A sum of squares for the transverse-field Ising model on a star with six arms

Each site has a spin ½ with Pauli matrices X, Y, Z, and a string is a product of these. Enclose the lowest eigenvalue E₀ of
  (a) H = 3Z₁Z₂ + 3Z₁Z₃ + 3Z₁Z₄ + 3Z₁Z₅ + 3Z₁Z₆ + 3Z₁Z₇ − 5X₁ − X₂ − X₃ − X₄ − X₅ − X₆ − X₇
  (b) H = −2Z₁Z₂ − 2Z₁Z₃ − 2Z₁Z₄ − 2Z₁Z₅ − 2Z₁Z₆ − 2Z₁Z₇ − X₁ − 2X₂ − 2X₃ − 2X₄ − 2X₅ − 2X₆ − 2X₇

Bounds are rounded outwards (lower ones down, upper ones up). Unless stated otherwise, percentages come from the rounded numbers as printed.

(a) Giving each term its own lowest eigenvalue, E₀ ≥ −29. The aim is to write the energy as a constant plus squares A†A, whose means cannot be negative. H is unchanged by the site permutations (2 3 4 5 6 7) and (2 3). Average the ground state over the group that these generate, and write ≃ between operators that then have equal means. Then H ≃ 18Z₁Z₂ − 5X₁ − 6X₂. In A†A, two strings with real coefficients leave a cross term only if they commute, and a relative factor i reverses that. Take
  A₁ = 3 − 10X₁ + 4iY₁Z₂ + 3iY₁Z₄ + 4iY₁Z₅ + iZ₁Y₆ + 2iZ₁Y₇
    A₁†A₁ = 155 − 60X₁ + 80Z₁Z₂ + 60Z₁Z₄ + 80Z₁Z₅ − 20Y₁Y₆ − 40Y₁Y₇ + 24Z₂Z₄ + 32Z₂Z₅ + 24Z₄Z₅ + 4Y₆Y₇ ≃ 155 − 60X₁ + 220Z₁Z₂ − 60Y₁Y₂ + 80Z₂Z₃ + 4Y₂Y₃
  A₂ = 7Z₁ + 8Z₃ − Z₆ − 2iY₁ − 3iY₃
    A₂†A₂ = 127 + 112Z₁Z₃ − 14Z₁Z₆ − 28X₁ − 16Z₃Z₆ − 48X₃ + 12Y₁Y₃ ≃ 127 + 98Z₁Z₂ − 28X₁ − 16Z₂Z₃ − 48X₂ + 12Y₁Y₂
Let W = A₁†A₁ + 5A₂†A₂, and compare it with the energy term by term:
operator | coefficient in W | in 40H
Z₁Z₂ | 220 + 5·98 = 710 | 720
X₁ | −60 + 5·(−28) = −200 | −200
X₂ | 5·(−48) = −240 | −240
Y₁Y₂ | −60 + 5·12 = 0 | 0
Z₂Z₃ | 80 + 5·(−16) = 0 | 0
Y₂Y₃ | 4 | 0
1 | 155 + 5·127 = 790 | 0
So 40H ≃ W − 790 + 10Z₁Z₂ − 4Y₂Y₃. As ⟨W⟩ ≥ 0 and no string's mean exceeds 1 in size, E₀ ≥ (−790 − 10 − 4)/40 = −201/10 = −20.1.

For an upper bound, take these blocks side by side (unnormalized, with Z = 1 on ↑):
  |↑↑⟩ + 7|↑↓⟩ + |↓↓⟩ on sites 1 and 6, with ⟨X₁⟩ = ⟨X₆⟩ = 14/51, ⟨Z₁⟩ = 49/51, ⟨Z₁Z₆⟩ = −47/51
  |↑⟩ + 5|↓⟩ on site 2, with ⟨X₂⟩ = 5/13, ⟨Z₂⟩ = −12/13
  |↑⟩ + 5|↓⟩ on site 3, with ⟨X₃⟩ = 5/13, ⟨Z₃⟩ = −12/13
  |↑⟩ + 5|↓⟩ on site 4, with ⟨X₄⟩ = 5/13, ⟨Z₄⟩ = −12/13
  |↑⟩ + 5|↓⟩ on site 5, with ⟨X₅⟩ = 5/13, ⟨Z₅⟩ = −12/13
  |↑⟩ + 5|↓⟩ on site 7, with ⟨X₇⟩ = 5/13, ⟨Z₇⟩ = −12/13
A term's mean is the product of its parts' means in the blocks. This gives ⟨H⟩ = 3·(49/51)·(−12/13) + 3·(49/51)·(−12/13) + 3·(49/51)·(−12/13) + 3·(49/51)·(−12/13) + 3·(−47/51) + 3·(49/51)·(−12/13) − 5·(14/51) − 5/13 − 5/13 − 5/13 − 5/13 − 14/51 − 5/13 = −4340/221 ≤ −19.6380.

Hence −20.1 ≤ E₀ ≤ −19.6380, a gap of 2.4% of the trial energy's depth below the spectrum's mean (at 0). Numerically (uncertified) E₀ ≈ −19.7149, so the lower bound has 83% of the slack. Of the unrounded lower bound's slack in the ground state, in shares rounded to add up, the squares in turn hold 56%, 11%, and the leftover terms 33%.

(b) Term by term, E₀ ≥ −25. Average as before. Then H ≃ −12Z₁Z₂ − X₁ − 12X₂. Take
  A₁ = 2 − 2Z₁Z₂ + 2Z₁Z₅ − 4X₁ + iZ₁Y₂ − iZ₁Y₃ − iY₁Z₄ − 3iZ₁Y₅ − iY₁Z₆ − iY₁Z₇
    A₁†A₁ = 42 − 8Z₁Z₂ + 8Z₁Z₅ − 16X₁ − 8Z₂Z₅ − 4X₂ + 4X₁Z₂Z₄ + 4X₁Z₂Z₆ + 4X₁Z₂Z₇ − 4X₁Z₄Z₅ − 12X₅ − 4X₁Z₅Z₆ − 4X₁Z₅Z₇ − 8Y₁Y₂ + 8Y₁Y₃ − 8Z₁Z₄ + 24Y₁Y₅ − 8Z₁Z₆ − 8Z₁Z₇ − 2Y₂Y₃ − 6Y₂Y₅ + 6Y₃Y₅ + 2Z₄Z₆ + 2Z₄Z₇ + 2Z₆Z₇ ≃ 42 − 24Z₁Z₂ − 16X₁ − 2Z₂Z₃ − 16X₂ + 24Y₁Y₂ − 2Y₂Y₃
  A₂ = 12Z₁ − 17Z₂ − iY₁ + 12iY₂
    A₂†A₂ = 578 − 408Z₁Z₂ − 24X₁ − 408X₂ − 24Y₁Y₂
Let W = A₁†A₁ + A₂†A₂:
operator | in W | in 36H
Z₁Z₂ | −24 − 408 = −432 | −432
X₁ | −16 − 24 = −40 | −36
X₂ | −16 − 408 = −424 | −432
Z₂Z₃ | −2 | 0
Y₁Y₂ | 24 − 24 = 0 | 0
Y₂Y₃ | −2 | 0
1 | 42 + 578 = 620 | 0
So 36H ≃ W − 620 + 4X₁ − 8X₂ + 2Z₂Z₃ + 2Y₂Y₃. Thus E₀ ≥ (−620 − 4 − 8 − 2 − 2)/36 = −53/3 ≥ −17.6667.

For an upper bound, take these blocks side by side:
  5|↑↑↑⟩ + 2|↑↑↓⟩ + 2|↑↓↑⟩ + |↑↓↓⟩ on sites 1, 5 and 6, with ⟨X₁⟩ = 0, ⟨Z₁⟩ = 1, ⟨X₅⟩ = ⟨X₆⟩ = ⟨Z₁Z₅⟩ = ⟨Z₁Z₆⟩ = 12/17
  2|↑⟩ + |↓⟩ on site 2, with ⟨X₂⟩ = 4/5, ⟨Z₂⟩ = 3/5
  2|↑⟩ + |↓⟩ on site 3, with ⟨X₃⟩ = 4/5, ⟨Z₃⟩ = 3/5
  2|↑⟩ + |↓⟩ on site 4, with ⟨X₄⟩ = 4/5, ⟨Z₄⟩ = 3/5
  2|↑⟩ + |↓⟩ on site 7, with ⟨X₇⟩ = 4/5, ⟨Z₇⟩ = 3/5
This gives ⟨H⟩ = −2·(3/5) − 2·(3/5) − 2·(3/5) − 2·(12/17) − 2·(12/17) − 2·(3/5) − 2·(4/5) − 2·(4/5) − 2·(4/5) − 2·(12/17) − 2·(12/17) − 2·(4/5) = −1432/85 ≤ −16.8470.

Hence −17.6667 ≤ E₀ ≤ −16.8470, a gap of 4.9% of the trial energy's depth below the spectrum's mean (at 0). Numerically E₀ ≈ −17.1651, so the lower bound has 61% of the slack. The squares hold 30%, 3%, and the leftover terms 67%.